The monomer–dimer gas on a three-dimensional net with coordination 6

The infinite net has sites A, B and C in each cell (r₁,r₂,r₃). The bonds are A–B, A–B(0,1,0), A–B(0,1,−1), A–C, A–C(0,0,−1), A–C(0,1,−1), B–C, B–C(1,0,0), B–C(0,0,−1) and their translates, where a bare letter means cell 0. Dimers cover bonds, no two sharing a site, with activity z = 1. Bound the pressure p = lim (ln Z)/N per site.

Bounds are rounded outwards (lower ones down, upper ones up). Gaps and percentages come from the printed numbers.

By Heilmann–Lieb the matching polynomial's roots are real, with squares x ≤ 4(6 − 1) = 20. So p is the mean of g(x) = ½ ln(1 + x), whose derivatives alternate in sign. By Godsil, ⟨xᵏ⟩ counts closed walks of length 2k on the tree of self-avoiding paths.

From A, the paths of 1, 2, … steps number 6, 30, 142, 662, 3090, and the closed walks of 2, 4, … steps 6, 6² + 6×5 = 66, 6³ + 2×6×30 + 6×5² + 142 = 868, then 12450 and 188044.
From B or C, the paths of 1, 2, … steps number 6, 30, 142, 666, 3104, and the closed walks of 2, 4, … steps 6, 6² + 6×5 = 66, 6³ + 2×6×30 + 6×5² + 142 = 868, then 12454 and 188212.
With four rings of 3 bonds per cell, the mean first departs from that on the tree of all non-reversing paths at k = 3: 876 − 6×4/3 = 868.

For k = 0, 1, …, the moments mₖ = ⟨xᵏ⟩ begin 1, 6, 66, 868, 37358/3, 188156, 2943028, 47188672. The means of (20 − x)xᵏ begin 14, 54, 452, 14722/3, 182692/3, 820092.

A Gauss, Radau or Lobatto rule replaces the spectrum by a few weighted nodes with the same moments up to order K, fixing none, one or both ends of x's range as nodes. The others are the roots of a polynomial that is orthogonal under the weight which vanishes at those ends. The rule integrates a Hermite interpolant of g, whose remainder has one sign, so rules with a node at 0 give lower bounds and the others upper bounds.
K = 1: Lobatto gives (7/10) g(0) + (3/10) g(20), so p ≥ 0.456.
   Gauss gives g(6), so p ≤ 0.973.
K = 2: Radau gives (5/11) g(0) + (6/11) g(11), so p ≥ 0.677.
   Radau gives (98/113) g(27/7) + (15/113) g(20) ≈ 0.6853 + 0.2021, so p ≤ 0.888.
K = 3: Lobatto gives (853/2260) g(0) + 0.5547 g(226/27) + (213/3140) g(20) ≈ 0 + 0.6206 + 0.1033, so p ≥ 0.723.
   Gauss, from the roots of 15x² − 236x + 426, gives 0.6613 g(2.080) + 0.3387 g(13.65) ≈ 0.372 + 0.455, so p ≤ 0.827.
K = 4: Radau, from the roots of 213x² − 4357x + 17113, gives 0.2939 g(0) + 0.47712 g(5.3019) + 0.22901 g(15.153) ≈ 0 + 0.4392 + 0.3186, so p ≥ 0.757.
   Radau, from the roots of 2559x² − 33221x + 45519, gives 0.58215 g(1.557) + 0.38057 g(11.43) + 0.037280 g(20) ≈ 0.2733 + 0.4795 + 0.0567, so p ≤ 0.810.
K = 5: Lobatto, from the roots of 136557x² − 2408268x + 7748267, gives 0.2591 g(0) + 0.4440 g(4.234) + 0.2755 g(13.40) + 0.02138 g(20) ≈ 0 + 0.367 + 0.367 + 0.033, so p ≥ 0.767.
   Gauss, from the roots of 45261x³ − 1139754x² + 7002101x − 6075390, gives 0.4805 g(1.035) + 0.3558 g(8.067) + 0.1637 g(16.08) ≈ 0.1707 + 0.3922 + 0.2323, so p ≤ 0.796.

Gaps are relative to the last row's midpoint, p ≈ 0.783, and K = 9 is skipped.
K | p ≥ | p ≤ | gap/p
6 | 0.775 | 0.791 | 2.0%
7 | 0.7781 | 0.7866 | 1.1%
8 | 0.7804 | 0.7852 | 0.61%
10 | 0.7819 | 0.7835 | 0.20%
11 | 0.78218 | 0.78309 | 0.12%
These rules and 11 exact moments took 2 s. The Mayer series begins 3 − 33/2 + 434/3 − 18679/12 ≈ −1425, with growing terms. At K = 8, knowing only x ≤ 40 gives p ≤ 0.7860, and having no ceiling p ≤ 0.7866, which multiply the gap by 1.2 and 1.3.

The covered share of the sites is ρ = ⟨zx/(1 + zx)⟩. Its derivatives in x alternate too, and the rules without the top node are Padé approximants. These are the first few.
ρ ≤ 6z/(1 + 6z) ≤ 0.8572
ρ ≥ 6z/(1 + 11z) = 0.5000
ρ ≤ (90z + 426z²)/(15 + 236z + 426z²) ≤ 0.7622
ρ ≥ (1278z + 12084z²)/(213 + 4357z + 17113z²) ≥ 0.6162
ρ ≤ (271566z + 3851298z² + 6075390z³)/(45261 + 1139754z + 7002101z² + 6075390z³) ≤ 0.7151
K = 11 gives 0.6769 ≤ ρ ≤ 0.6821. The Bethe approximation, which ignores rings, gives p ≈ 0.7850, and that lies 0.24% of p above the upper bound. As z → ∞, the upper rule for ½⟨ln x⟩ puts the entropy of close-packed dimers at most 0.5234 per site, where the Brègman–Kahn–Lovász bound ln(6!)/12 is 0.5483.